Weighted clusters for the spin-1/2 ring-exchange model on the simplex-decorated NbO net, J = (1, 1, 1), K = 0.2

Spins 1/2 sit on the infinite NbO net with every site replaced by a fully connected group of sites, one for each of its bonds. Its 3D cell has twelve sites (A1 to A12), and A7(−1,−1,0) is A7 shifted by (−1,−1,0) cells. Each cell's 24 bonds form three symmetry classes:
class 1, J₁ = 1: A1–A3, A1–A4, A2–A3, A2–A4, A5–A6, A5–A8, A6–A7, A7–A8, A9–A10, A9–A12, A10–A11, A11–A12 (making squares)
class 2, J₂ = 1: A1–A2, A3–A4, A5–A7, A6–A8, A9–A11, A10–A12 (making dimers)
class 3, J₃ = 1: A1–A7(−1,−1,0), A2–A5, A3–A9, A4–A11(−1,0,−1), A6–A10(0,1,0), A8–A12(0,0,−1) (making dimers)
H = Σ J Sᵢ·Sⱼ + K Σ R counts each bond once, with K = 0.2 and ħ = 1. Each cell has a term R on the rings A1–A2–A3–A4, A1–A2–A4–A3, A5–A6–A8–A7, A5–A7–A6–A8, A9–A10–A12–A11 and A9–A11–A10–A12. It is the cyclic permutation of the four spins plus its inverse. Bound the ground-state energy per site, e.

Bounds are rounded outwards (lower ones down, upper ones up). Unless stated otherwise, gaps and percentages come from the printed numbers.

Let c₁, c₂, c₃ be the means of ⟨S·S⟩ over each class and r that of ⟨R⟩ over the rings. Then e = c₁ + 0.5 c₂ + 0.5 c₃ + 0.1 r. One bond has S·S = −3/4, 1/4 at total spin 0, 1, with levels −0.75, 0.25. R lies between −2 and 2. Term by term, e ≥ −2 × 0.75 − (1/2) × 0.4 = −1.7000.

Any state bounds e from above. These repeat a unit along the given cell vectors, perhaps with commuting or disjoint gates on top, so that interval arithmetic can evaluate them on the infinite lattice.
optimized unit | repeated by | e ≤
twelve unentangled spins | (1,0,0) (0,1,0) (0,0,1) | −0.275 + 10⁻⁶
one 16-site and one 8-site cluster | (1,1,0) (1,0,1) (0,1,1) | −0.4902
one 16-site and one 8-site cluster joined by six 4-site gates | (1,1,0) (1,0,1) (0,1,1) | −0.5141

For Anderson's cluster bound, spread one cell's total couplings, 12 for c₁, 6 for c₂, 6 for c₃ and 1.2 for r, over the matching terms in a cluster, to make an operator W. Averaged over its symmetry copies, ⟨W⟩ = 12e in the ground state, so e ≥ λ/12 for its lowest eigenvalue λ. The weights can be tuned, and other terms added with weights that cancel over equivalent places, since neither changes that average. These are six of 47 clusters tried with tuned weights, each the best trade-off of bound and simplicity in its size range, except IV, picked as a weaker contrast:
I, a class-2 bond with its four neighbours: A1, A2, A3, A4, A5, A7(−1,−1,0)
II, A1 with its four neighbours and four further sites: A1, A7(−1,−1,0), A2, A3, A4, A6(−1,−1,0), A8(−1,−1,0), A9, A11(−1,0,−1)
III, A1 with its four neighbours and five further sites: A1, A7(−1,−1,0), A2, A5(−1,−1,0), A3, A4, A6(−1,−1,0), A8(−1,−1,0), A9, A11(−1,0,−1)
IV, a class-2 bond with its four neighbours and six further sites: A1, A2, A3, A4, A5, A7(−1,−1,0), A7, A5(−1,−1,0), A6, A8, A6(−1,−1,0), A8(−1,−1,0)
V, A1 with its four neighbours and eight further sites: A1, A7(−1,−1,0), A2, A5(−1,−1,0), A5, A3, A4, A6(−1,−1,0), A8(−1,−1,0), A9, A11(−1,0,−1), A6, A8
VI, a class-2 bond with its four neighbours and ten further sites: A1, A2, A3, A4, A5, A7(−1,−1,0), A9, A11(−1,0,−1), A7, A5(−1,−1,0), A11, A9(−1,0,−1), A6, A8, A6(−1,−1,0), A8(−1,−1,0)

The table has certified lower bounds on e, with the number of free weights in brackets. The gap is from a row's best bound to the best trial state's energy, relative to 0.5391, that state's depth below the infinite-temperature energy 0.025.
cluster | sites | bonds by class | equal weights | tuned weights | added pair terms | added four-site terms | gap | seconds
I | 6 | 4+2+2 | −0.6135 | −0.5881 (1) | none free | none free | 14% | <0.1
II | 9 | 6+3+3 | −0.6386 | −0.5668 (5) | −0.5649 (9) | −0.5611 (36) | 8.7% | 0.5
III | 10 | 8+4+3 | −0.6339 | −0.5595 (8) | −0.5580 (14) | −0.5557 (73) | 7.7% | 2
IV | 12 | 12+6+2 | −0.6347 | −0.5790 (6) | −0.5783 (9) | −0.5775 (47) | 12% | 2
V | 13 | 10+5+4 | −0.6459 | −0.5560 (11) | −0.5516 (26) | not run | 7.0% | 3
VI | 16 | 12+8+4 | −0.6859 | −0.5531 (8) | −0.5503 (20) | not run | 6.7% | 24
On VI, tuned weights close 77% of the gap from −0.6859 and added pair terms 1.6%. The 10 sites of III beat the 12 of IV by 0.0218.

Number the sites of V from 1 to 13. Each row's terms share its weight evenly.
for | terms | equal weight | mean in a ground state of that W | tuned weight
c₁ | 1–6, 1–7 | 2.4 | −0.189 | 4.39
c₁ | 2–8, 2–9 | 2.4 | −0.379 | 2.59
c₁ | 3–6, 3–7 | 2.4 | −0.118 | 3.56
c₁ | 4–8, 4–9 | 2.4 | −0.498 | 0.25
c₁ | 5–12, 5–13 | 2.4 | 0.000 | 1.21
c₂ | 1–3 | 1.2 | −0.091 | 2.47
c₂ | 2–4 | 1.2 | 0.172 | 0.81
c₂ | 6–7 | 1.2 | −0.038 | 1.92
c₂ | 8–9 | 1.2 | 0.250 | 0.57
c₂ | 12–13 | 1.2 | −0.750 | 0.23
c₃ | 1–2 | 1.5 | −0.370 | 2.74
c₃ | 3–5 | 1.5 | −0.671 | 1.42
c₃ | 6–10, 7–11 | 3 | −0.652 | 1.84
r | 1–3–6–7, 1–3–7–6 | 0.6 | −0.489 | 0.87
r | 4–2–8–9, 4–8–9–2 | 0.6 | −0.910 | 0.33
Equal weights let c₂ be −0.750 on 12–13 but 0.250 on the equivalent 8–9. Tuning gives these two terms the weights 0.23 and 0.57, and both means become 0.074 in a mixture of the tuned W's lowest states. For total Sᶻ = 1/2, 3/2, 5/2, 7/2, 9/2, W's lowest levels are −6.6739, −6.6739, −6.6739, −5.5452, −3.6126, and no other sector goes below the least of them. With these rounded weights, interval Cholesky factorization proves W ≥ −6.6739, so e ≥ −0.5562. The table's −0.5560 comes from a separate certificate, with the weights tuned to seven decimals.

That optimum still tells apart operators that the lattice makes equivalent. Added terms equalize the sets (a), (b) and (c) in turn, each the best of up to four tried, using seven of the 15 further free weights.
set | added terms | mean just before its turn | weight
(a) | S·S on 2–5 | 0.003 | −0.26
(a) | S·S on 10–11 | 0.074 | 0.26
(b) | S·S on 2–10, 2–11 | −0.121 | 0.74
(b) | S·S on 5–10, 5–11 | −0.169 | −0.74
(c) | S·S on 1–8, 1–9 | 0.127 | 0.23
(c) | S·S on 1–10, 1–11 | 0.126 | 0.45
(c) | S·S on 2–6, 2–7 | 0.125 | 0.31
(c) | S·S on 3–10, 3–11 | 0.120 | −0.48
(c) | S·S on 3–12, 3–13 | 0.128 | 0.48
(c) | S·S on 5–6, 5–7 | 0.111 | −0.99
The 15 earlier weights are now 4.35, 3.47, 2.99, 0.4, 0.79, 2.5, 1.08, 1.63, 0.7, 0.09, 3.21, 0.96, 1.83, 0.83, 0.37. With this rounding, W ≥ −6.6370, so e ≥ −0.5531, a gain of 0.0031. With unrounded weights, the three steps bring 44.2%, 26.5% and 29.3% of the gain. The table's −0.5516 comes from a separate certificate, with all 26 free weights tuned to seven decimals.

The best lower bound is the table's entry for VI with added pair terms, whose certificate isn't printed. So −0.5503 ≤ e ≤ −0.5141, which is 0.2391 to 0.2753 below the unentangled state's −0.275. Diagonalizing 12 sites with periods (1,0,0) (0,1,0) (0,0,1) gives an uncertified −0.5556, which the lower bound rules out for the infinite lattice.
uncertified mean | optimum of cluster VI | best trial state | difference × coefficient in e
c₁ | −0.2872 | −0.3973 | −0.1101
c₂ | 0.0593 | 0.1965 | 0.0686
c₃ | −0.4499 | −0.2742 | 0.0879
r | −0.6777 | −0.7801 | −0.0102
The last column adds up to 0.0362, which is cluster VI's gap.

Retuning cluster V, without added terms, at other values of K gives these bounds, beside its uncertified means:
K | e ≥ | c₁ | c₂ | c₃ | r
−0.4 | −0.6001 | −0.001 | −0.71 | −0.13 | 0.89
−0.2 | −0.5213 | −0.02 | −0.58 | −0.29 | 0.59
0 | −0.5079 | −0.14 | −0.20 | −0.54 | −0.21
0.4 | −0.6349 | −0.37 | 0.15 | −0.33 | −0.85
0.6 | −0.7235 | −0.41 | 0.17 | −0.26 | −0.91
1 | −0.9117 | −0.44 | 0.20 | −0.18 | −0.96
Used as a trial state at another K, the original ground state has energy e + (0.5 r)(K − 0.2), which can't be below that row's bound. Since e ≤ −0.5141, K = 1 gives r ≥ (−0.9117 + 0.5141)/0.4 ≥ −0.994 and K = 0 gives r ≤ (−0.5079 + 0.5141)/(−0.1) ≤ −0.062.